Error bounds on the P2–P3 midpoint density in white phosphorus

White phosphorus, P₄, has the SMILES P12P3P1P23, whose order numbers its heavy atoms. The conformer taken has these (x, y, z) in Å and their images under x → −x and y → −y: P1 (1.07, 0, 0.76), P3 (0, 1.07, −0.76). Ĥ is the Coulomb Hamiltonian of 10 electrons (50 more are frozen) in 8 orbitals: 7b₁² 7b₂² 12a₁² 13a₁² 3a₂² of Hartree–Fock (RHF) in cc-pVDZ, and the span of their 3 most occupied MP2 natural virtuals. Its rounded integrals define a finite-basis problem, not the continuum one. Energies are in mEh, with totals counted from E(RHF) = −1362.983 Eh. The Fock levels are 7b₁ −395, 7b₂ −395, 12a₁ −395, 13a₁ −364, 3a₂ −362, 4a₂ 156, 8b₁ 157 and 8b₂ 157. Percentages are uncertified weights of vectors in excitations i → a of the RHF determinant (only the largest are listed).

ψ is the lowest of 312 ¹A₁ states (in C₂v), and A is the P2–P3 midpoint density, the density of all electrons halfway between those nuclei, averaged over its C₂v images (in a₀⁻³). Operators are projected on these states. Enclose ⟨A⟩ in ψ from the means E, a and standard deviations σ, Δ of Ĥ, A in trial states φ: configuration interaction truncated by excitation rank. A sharp floor under the second level may be used. Bounds are rounded outwards. Widths are taken from the printed bounds; other table entries, intermediate steps and diagnostics use unrounded values.

As an exception, ratios quoted in the text come from the printed numbers. Bounds on sin θ are rounded up, and the worst-case cos θ down.

The one-electron matrix of A has the rounded eigenvalues 0 (×4), 0.00247, 0.00539 (×2), 0.00738, and the frozen electrons add 0.07920. Filling the unrounded ones from either end with 5 pairs gives A₋ = 0.0841 ≤ A ≤ A₊ = 0.1205. Shell by shell, RHF gives 0.079197 (frozen electrons) + 2×0.005387 (7b₁) + 2×0.005387 (7b₂) + 2×0.002473 (13a₁) + 2×0.007380 (3a₂) ≈ 0.12045. The determinant's Δ² = 2×3.35×10⁻⁵² (7b₁ → 8b₁) + 2×3.35×10⁻⁵² (7b₂ → 8b₂) ≈ 6.7×10⁻⁵², and its σ² = 188² is 7.9% 7b₁ 3a₂ → 4a₂ 8b₁, 7.9% 7b₂ 3a₂ → 4a₂ 8b₂ and 7.4% 3a₂² → 4a₂². The second ¹A₁ level (63% 3a₂ → 4a₂), rounded down, is β = 261. A verified Cholesky factorization of Ĥ − β plus a rank-one term proves that only ψ lies below it (this step needs the whole matrix, and is not timed below).

Write ψ = φ cos θ + χ sin θ, with χ ⊥ φ. Any admixture of levels above β adds to the spread of φ's energy, so (Temple, Eckart) tan θ ≤ σ/(β − E), which for CISD is 45.03/(261 + 45.2): at worst, sin θ = 0.146 and cos θ = 0.9892. If B ⪰ 0 has mean b in φ, Cauchy–Schwarz gives ⟨B⟩ ≥ ⟨ψ|B|φ⟩²/b ≥ (b cos θ − Δ sin θ)²/b for a positive bracket (Weinhold). Here a = 0.11998 and Δ = 0.002188. For B = A − 0.0841 the bracket is 0.03588×0.9892 − 0.002188×0.146 = 0.03517, so ⟨A⟩ ≥ 0.0841 + 0.03517²/0.03588 ≈ 0.1185. For B = 0.1205 − A the bracket is 0.00052×0.9892 − 0.002188×0.146 = 0.00019, which adds next to nothing to A₊.

The same steps for each trial state, with the milliseconds taken to find it, give:
φ | dimension | ms | E | σ | a | Δ | sin θ ≤ | lower | upper
RHF | 1 | <0.1 | 0.0 | 188 | 0.12045 | 6.71×10⁻⁵ | 0.586 | 0.1079 | A₊
CISD | 40 | 0.2 | −45.2 | 45.0 | 0.11998 | 0.00219 | 0.146 | 0.1185 | A₊
CISDT | 121 | 0.6 | −45.2 | 44.1 | 0.11998 | 0.00219 | 0.143 | 0.1186 | A₊
CISDTQ | 241 | 2 | −46.7 | 4.86 | 0.11994 | 0.00233 | 0.0158 | 0.11985 | 0.12001
CISDTQ5 | 295 | 3 | −46.7 | 4.63 | 0.11994 | 0.00233 | 0.0151 | 0.11985 | 0.12001

The RHF value, 0.120452, is first excluded by CISDTQ, and that proves that correlation in this space lowers ⟨A⟩ by 0.00044 to 0.00061 a₀⁻³. The width at CISDTQ5 is 31% of 0.000517, the distance from RHF's 0.120452 to the uncertified true 0.119935.

Diagonalization (uncertified) gives E₀ = −46.68 and ⟨A⟩ = 0.119935, and locates the slack. For some of the trial states, the table compares the bound on sin θ that an exact E₀ would allow with the true value, and then shows what the error χ is made of and how much it changes ⟨A⟩:
φ | E − E₀ | Eckart's √((E − E₀)/(β − E₀)) | true sin θ | χ | unsigned cosine of χ and (A − a)φ | linear term, sin 2θ ⟨χ, Aφ⟩ | ⟨A⟩ − a
CISD | 1.5 | 0.071 | 0.035 | 89% quadruples | 0.20 | −3.0×10⁻⁵ | −4.9×10⁻⁵
CISDT | 1.5 | 0.069 | 0.034 | 94% quadruples | 0.19 | −2.9×10⁻⁵ | −4.8×10⁻⁵
CISDTQ | 0.012 | 0.0063 | 0.0025 | 89% 6-fold excitations | 0.046 | −5.4×10⁻⁷ | −6.9×10⁻⁷
CISDTQ5 | 0.011 | 0.0060 | 0.0024 | 99% 6-fold excitations | 0.044 | −4.9×10⁻⁷ | −6.3×10⁻⁷

At CISDT, the bound on sin θ is 4.2 times the truth: it allows for an error only 308 above E₀, while the root-mean-square excitation is 1300. For CISDT, (A − a)φ is 95% doubles and χ mainly quadruples, and taking the two as parallel overstates the linear term 5.3-fold.

With CISDTQ5's sin θ ≤ 0.0151, other observables are bounded too:
observable | range | RHF | a | Δ | lower | upper
spatial extent, Σr² over the 10 active electrons, about the centre of nuclear charge (in a₀²) | [123.3, 134.1] | 129.08 | 129.091 | 0.410 | 129.077 | 129.105
kinetic energy, ½Σp² over the 10 active electrons (in Eh) | [15.13, 19.67] | 15.14 | 15.228 | 0.356 | 15.217 | 15.240